Barta's bound for the Heisenberg model on a 12-site fragment of the honeycomb lattice

For 12 spins 1/2, H = Σ Sᵢ·Sⱼ over 12 bonds: 1–2, 2–3, 2–4, 4–5, 5–6, 5–7, 6–8, 7–9, 8–10, 9–10, 9–11, 11–12. Bound the lowest energy E with total Sᶻ = 1, and the step from E to the lowest energy with Sᶻ = 2.

Bounds are rounded outwards (lower ones down, upper ones up) unless marked “about”. Errors and the step's range come from the printed bounds.

Rotating the sublattice {2,5,8,9,12} by π about z (Marshall) makes every exchange element −1/2, so E ≥ min Hψ/ψ for any ψ > 0 on the 792 configurations with 5 spins down. By Lieb–Mattis the ground state has spin (7 − 5)/2 = 1, so E is its energy. If a counts antiparallel bonds, ψ = 1 has Hψ/ψ = 3 − a. As a is at most 12 and averages 12×2×5×7/(12×11) = 70/11, −9 ≤ E ≤ −3.363.

Take ψ = tᵃ with t = 1.37. Exchanging an antiparallel bond's spins adds −½t^(the change in a) to the diagonal energy. The worst configuration at each a:
a | configurations | down spins of the worst | Hψ/ψ
12 | 1 | {2,5,8,9,12} | −3 − ½(t⁻¹ + 4t⁻² + 7t⁻³) ≥ −5.792
11 | 2 | {2,5,8,9,11} | −2.5 − ½(t + 2t⁻¹ + 4t⁻² + 4t⁻³) ≥ −5.759
10 | 13 | {2,5,7,8,11} | −2 − ½(t + 1 + 4t⁻¹ + 3t⁻² + t⁻³) ≥ −5.639
9 | 59 | {2,5,7,8,12} | −1.5 − ½(t³ + t + 1 + 2t⁻¹ + 3t⁻² + t⁻³) ≥ −5.695
8 | 124 | {2,4,8,9,11} | −1 − ½(t³ + 2t + 3 + t⁻¹ + t⁻²) ≥ −5.788
7 | 171 | {1,5,7,8,12} | −0.5 − ½(t³ + t² + 2t + 1 + t⁻¹ + t⁻²) ≥ −5.226
6 | 182 | {2,4,9,10,11} | −½(2t³ + t² + t + 2) ≥ −5.195
5 | 139 | {1,5,6,7,12} | 0.5 − ½(2t³ + 2t² + t) ≥ −4.634
4 | 71 | {4,5,7,9,10} | 1 − ½(3t³ + t²) ≥ −3.796
3 | 25 | {4,5,6,8,10} | 1.5 − ½(3t³) ≥ −2.358
2 | 5 | {1,2,3,11,12} | 2 − ½(2t³) ≥ −0.572
So E ≥ −5.792. Raising t worsens the row a = 8, and lowering it a = 12. Numerically, those values of a hold 14% and 17% of the true state's weight.

For comparison, H is the sum of the stars of 1, 2 and 3 bonds around {2,5,8,9,12}, with the minima −(1 + 2)/4, −(2 + 2)/4 and −(3 + 2)/4, so E ≥ −0.75 − 1 − 3×1.25 = −5.5.

The eigenvector certifies −5.09398 ≤ E ≤ −5.09397. Barta's and Rayleigh's bounds, each optimized, with parameters counted after symmetry and errors relative to that upper end:
  tᵃ (1 parameter): −5.789 (14%) and −4.746 (6.8%)
  a factor per bond and site (21 parameters): −5.337 (4.8%) and −4.949 (2.8%)
  + pairs at distance 2 (35 parameters, 0.2 s): −5.284 (3.7%) and −5.060 (0.67%)
  + all pairs (55 parameters, 0.4 s): −5.194 (2.0%) and −5.0862 (0.15%)
Rayleigh's best t is about 1.690, and at its unrounded value Barta's bound is about −8.1.

With 4 spins down, such functions give [−4.588, −4.4651]. So by them alone the step lies between −4.588 + 5.0862 = 0.4982 and −4.4651 + 5.194 = 0.7289. That sector's eigenvector certifies [−4.47480, −4.47479], and the two eigenvectors narrow the difference to [0.61917, 0.61919].